Euler–Rayleigh sums for a confined well on the line

(a) A particle on the line is kept in |x| < 1, with ∂ψ/∂n = −2ψ at |x| = 1. It has H = p² − λv, with ħ = 1 and v = 1 + 2|x|. Enclose the coupling λ₁ above which it has a negative level among odd states. Also bound the next such coupling λ₂ with the same symmetry.
(b) As in (a), with v = 1 + 2x².
(c) As in (a), with v = 1 + 2|x|³.

Bounds are rounded outwards (lower ones down, upper ones up). Gaps and percentages come from the rounded numbers as printed.

(a) Writing ψ = xf(|x|) makes f a radial function in 3 dimensions, with ∇²f = f″ + 2f′/x and weight x². Below, x stands for |x|. The wall sets f′(1) = −3f(1). The regular solution of −∇²f = λvf is Σ(−λ)ᵏfₖ, with f₀ = 1, and each xⁿ in vfₖ puts xⁿ⁺²/((n + 2)(n + 3)) into fₖ₊₁. With cₖ = fₖ(1) + fₖ′(1)/3, Σ(−λ)ᵏcₖ is entire of order ½ and equals Π(1 − λ/λⱼ). Newton's identities give sₖ = Σλⱼ⁻ᵏ, and sₖ^(−1/k) < λ₁ < sₖ₋₁/sₖ.

Order 1:
  f₁ = x²/6 + x³/6
  c₁ = 5/18 + 1/3 = 11/18
  s₁ = c₁ = 11/18
so λ₁ ≥ 1.636.

Order 2:
  f₂ = x⁴/120 + x⁵/60 + x⁶/126
  c₂ = 7/360 + 2/45 + 1/42 = 221/2520
  s₂ = c₁s₁ − 2c₂ = 121/324 − 221/1260 = 1123/5670
so λ₁ ≥ 2.246 and λ₁ ≤ 3.086.

Order 3:
  f₃ = x⁶/5040 + x⁷/1680 + 13x⁸/22680 + x⁹/5670
  c₃ = 1/1680 + 1/504 + 143/68040 + 2/2835 = 733/136080
  s₃ = c₁s₂ − c₂s₁ + 3c₃ = 12353/102060 − 2431/45360 + 733/45360 = 3413/40824
so λ₁ ≥ 2.2869 and λ₁ ≤ 2.3691.

Order 4:
  f₄ = x⁸/362880 + x⁹/90720 + x¹⁰/62370 + x¹¹/99792 + x¹²/442260
  c₄ = 11/1088640 + 1/22680 + 13/187110 + 1/21384 + 1/88452 = 9431/51891840
  s₄ = c₁s₃ − c₂s₂ + c₃s₁ − 4c₄ = 37543/734832 − 248183/14288400 + 8063/2449440 − 9431/12972960 = 83408323/2298646350
so λ₁ ≥ 2.29121 and λ₁ ≤ 2.30401.

So 2.29121 ≤ λ₁ ≤ 2.30401, a gap of 0.56% of λ₁ itself. Numerically (uncertified) λ₁ ≈ 2.291856. On the same scale the lower bounds 1.63600, 2.24600, 2.28690 and 2.29121 miss it by 29%, 2.0%, 0.22% and 0.028%, and the upper bounds 3.08600, 2.36910 and 2.30401 by 35%, 3.4% and 0.53%.

Removing the first term from s₂, which works best, gives λ₂ ≥ (1123/5670 − 1/2.30401²)^(−1/2) ≥ 10.1, against about 12.6 (uncertified).

(b) Order 1:
  f₁ = x²/6 + x⁴/10
  c₁ = 5/18 + 7/30 = 23/45
  s₁ = c₁ = 23/45
so λ₁ ≥ 1.956.

Order 2:
  f₂ = x⁴/120 + 13x⁶/1260 + x⁸/360
  c₂ = 7/360 + 13/420 + 11/1080 = 229/3780
  s₂ = c₁s₁ − 2c₂ = 529/2025 − 229/1890 = 3971/28350
so λ₁ ≥ 2.671 and λ₁ ≤ 3.649.

Order 3:
  f₃ = x⁶/5040 + 17x⁸/45360 + 59x¹⁰/277200 + x¹²/28080
  c₃ = 1/1680 + 187/136080 + 767/831600 + 1/5616 = 74671/24324300
  s₃ = c₁s₂ − c₂s₁ + 3c₃ = 91333/1275750 − 5267/170100 + 74671/8108100 = 1298837/26061750
so λ₁ ≥ 2.7173 and λ₁ ≤ 2.8106.

So 2.7173 ≤ λ₁ ≤ 2.8106, a gap of 3.4% of λ₁ itself. Numerically (uncertified) λ₁ ≈ 2.72277. On the same scale the lower bounds 1.9560, 2.6710 and 2.7173 miss it by 28%, 1.9% and 0.20%, and the upper bounds 3.6490 and 2.8106 by 34% and 3.2%.

Removing the first term from s₂, which works best, gives λ₂ ≥ (3971/28350 − 1/2.8106²)^(−1/2) ≥ 8.6, against about 15.3 (uncertified).

(c) Order 1:
  f₁ = x²/6 + x⁵/15
  c₁ = 5/18 + 8/45 = 41/90
  s₁ = c₁ = 41/90
so λ₁ ≥ 2.195.

Order 2:
  f₂ = x⁴/120 + x⁷/140 + x¹⁰/825
  c₂ = 7/360 + 1/42 + 13/2475 = 747/15400
  s₂ = c₁s₁ − 2c₂ = 1681/8100 − 747/7700 = 6893/62370
so λ₁ ≥ 3.008 and λ₁ ≤ 4.123.

Order 3:
  f₃ = x⁶/5040 + x⁹/3780 + 179x¹²/1801800 + x¹⁵/99000
  c₃ = 1/1680 + 1/945 + 179/360360 + 1/16500 = 119501/54054000
  s₃ = c₁s₂ − c₂s₁ + 3c₃ = 282613/5613300 − 3403/154000 + 119501/18018000 = 5090873/145945800
so λ₁ ≥ 3.0605 and λ₁ ≤ 3.1684.

So 3.0605 ≤ λ₁ ≤ 3.1684, a gap of 3.5% of λ₁ itself. Numerically (uncertified) λ₁ ≈ 3.06689. On the same scale the lower bounds 2.1950, 3.0080 and 3.0605 miss it by 28%, 1.9% and 0.21%, and the upper bounds 4.1230 and 3.1684 by 34% and 3.3%.

Removing the first term from s₂, which works best, gives λ₂ ≥ (6893/62370 − 1/3.1684²)^(−1/2) ≥ 9.5, against about 17.0 (uncertified).